Order of two Bloch levels at k = (1, 0) in a centred rectangular lattice with plane group cm

A particle in the infinite continuum has H = −∇² + V, with

V = −2 C₁ − 1.5 C₂ + C₃
C₁ = cos x cos y
C₂ = cos 2x
C₃ = sin 2y

The coordinates are the phases bᵢ·r of the conventional cell's reciprocal basis, so ∇² = ∂x² + 2∂y², with energies in units of ħ²b₁²/2m. Reciprocal vectors G = (h, j) have integer entries with h + j even, and |G|² = h² + 2j².

At Bloch vector k = (1, 0), sector A is odd under (x, y) → (−x, y). Sector B is even under (−x, y). Bound their lowest levels, E_A and E_B, and Δ = E_B − E_A.

Bounds are rounded outwards (lower ones down, upper ones up). Percentages and bounds on Δ come from the printed numbers.

Term by term V ≥ −(2×1 + 1.5×1 + 1×1) = −4.5, and subdividing the cell proves V ≥ v = −4.1.

Sector A has symmetrized waves of kinetic energy 1, 6, 6, …, of which nine are needed.

function | kinetic energy t | mean square
f₁ = sin x | 1 | 1/2
f₂ = sin 2x sin y | 6 | 1/4
f₃ = sin 2x cos y | 6 | 1/4
f₄ = sin 3x | 9 | 1/2
f₅ = sin x sin 2y | 9 | 1/4
f₆ = sin x cos 2y | 9 | 1/4
f₇ = sin 3x cos 2y | 17 | 1/4
f₈ = sin 4x cos y | 18 | 1/4
f₉ = sin 2x sin 3y | 22 | 1/4

C₁f₁ = (1/2) f₃
C₂f₁ = −(1/2) f₁ + (1/2) f₄
C₃f₁ = f₅
Vf₁ = 0.75 f₁ − f₃ − 0.75 f₄ + f₅
C₁f₃ = (1/4) f₁ + (1/4) f₄ + (1/4) f₆ + (1/4) f₇
C₂f₃ = (1/2) f₈
C₃f₃ = (1/2) f₂ + (1/2) f₉
Vf₃ = −0.5 f₁ + 0.5 f₂ − 0.5 f₄ − 0.5 f₆ − 0.5 f₇ − 0.75 f₈ + 0.5 f₉

So f₁ has energy θ = 1 + 0.75 = 1.75, and squared couplings (after normalization) w₃ = 1²/2 = 0.5, w₄ = 0.75² = 0.5625 and w₅ = 1²/2 = 0.5. Orthogonal to f₁ and f₃, H ≥ t + v ≥ 6 − 4.1 = 1.9. So E = 1.276 is a lower bound if the Schur complement of H − E on f₁ and f₃ is nonnegative. Each other function lowers that by at most the product of its couplings over t + v − E, which leaves 1/2 × [[a, b], [b, c]], with
a = 0.474 − 1.0625/3.624 ≥ 0.1808
c = 2.362 − 0.125/0.624 − 0.375/3.624 − 0.125/11.624 − 0.28125/12.624 − 0.125/16.624 ≥ 2.0176
|b| = |−0.5 − 0.375/3.624| ≤ 0.6035
As a > 0 and ac ≥ b², E_A ≥ 1.276. From above, f₁ + u f₃ has energy (1.75 − u + 3 u²)/(1 + 0.5 u²), and u = 0.23 gives E_A ≤ 1.636.

Sector B starts at t = 1, 2, 2, …, of which eight are needed.

function | t | mean square
g₁ = cos x | 1 | 1/2
g₂ = cos y | 2 | 1/2
g₃ = sin y | 2 | 1/2
g₄ = cos 2x cos y | 6 | 1/4
g₅ = cos 3x | 9 | 1/2
g₆ = cos x cos 2y | 9 | 1/4
g₇ = cos x sin 2y | 9 | 1/4
g₈ = sin 3y | 18 | 1/2

C₁g₁ = (1/2) g₂ + (1/2) g₄
C₂g₁ = (1/2) g₁ + (1/2) g₅
C₃g₁ = g₇
Vg₁ = −0.75 g₁ − g₂ − g₄ − 0.75 g₅ + g₇
C₁g₂ = (1/2) g₁ + (1/2) g₆
C₂g₂ = g₄
C₃g₂ = (1/2) g₃ + (1/2) g₈
Vg₂ = −g₁ + 0.5 g₃ − 1.5 g₄ − g₆ + 0.5 g₈

Here θ = 1 − 0.75 = 0.25, and w₂ = 1² = 1, w₄ = 1²/2 = 0.5, w₅ = 0.75² = 0.5625 and w₇ = 1²/2 = 0.5. Keeping g₁ and g₂, with E = −2.18 below 2 − 4.1:
a = 2.43 − 0.5/4.08 − 1.0625/7.08 ≥ 2.157
c = 4.18 − 0.25/0.08 − 1.125/4.08 − 0.5/7.08 − 0.25/16.08 ≥ 0.693
|b| = |−1 − 0.75/4.08| ≤ 1.184
As a > 0 and ac ≥ b², E_B ≥ −2.18. From above, g₁ + u g₂ has energy (0.25 − 2 u + 2 u²)/(1 + u²), and u = 0.45 gives E_B ≤ −0.20.

So far −3.816 ≤ Δ ≤ −1.476, which already puts B lower. Now let P project on a sector's n functions of least kinetic energy, listed above or not. Ritz's upper bound ignores the rest. Schur's lower bound keeps the couplings to them, but lowers V to −4.1 among them. Aronszajn's lowers W = V + 4.1 ≥ 0 to WP(PWP)⁻¹PW, and also bounds the second level, which Temple's inequality needs.

sector | n | Ritz (upper) | Schur | Aronszajn | Temple | (upper − best lower)/splitting | time
A | 1 | 1.75 | 0.95 | 1.02 | −8.67 | 36% | 4 ms
A | 3 | 1.64 | 1.28 | 1.31 | 1.21 | 16% | 3 ms
A | 8 | 1.4723 | 1.4667 | 1.4670 | 1.4529 | 0.26% | 3 ms
A | 19 | 1.4679480 | 1.4679392 | 1.4679393 | 1.4678710 | 0.00043% | 4 ms
B | 1 | 0.25 | −2.51 | −2.22 | no bound | 121% | 3 ms
B | 3 | −0.22 | −0.87 | −0.74 | −2.20 | 26% | 3 ms
B | 8 | −0.557 | −0.570 | −0.570 | −0.645 | 0.64% | 3 ms
B | 21 | −0.567749 | −0.567765 | −0.567764 | −0.568010 | 0.00074% | 4 ms

Hence −2.0357120 ≤ Δ ≤ −2.0356883, and B is lower. Among all the levels at this k (uncertified), E_A is band 3 and E_B is band 1.

First-order perturbation theory gives Δ = −1.5. Second order gives 1.75 − 0.5/5 − 1.0625/8 ≈ 1.517 for A, which is provably too high, by about 2.4% of |Δ|. For B it gives 0.25 − 1/1 − 0.5/5 − 1.0625/8 ≈ −0.983, which is provably too low, by about 20% of |Δ|.

Against E_A ≈ 1.46794, at n = 8 the Ritz value, 1.47226, is 0.00432 too high and the Schur bound, 1.46677, is 0.00117 too low. The omitted part of the state has mean kinetic energy 19 and mean potential −0.6 (uncertified), where the bound assumes −4.1. Giving every omitted function the least of their kinetic energies, 18, makes the Schur bound 1.46608, which multiplies its error by 1.6. Using the floor −4.5 instead makes the Schur bound 1.46660, which multiplies its error by 1.1.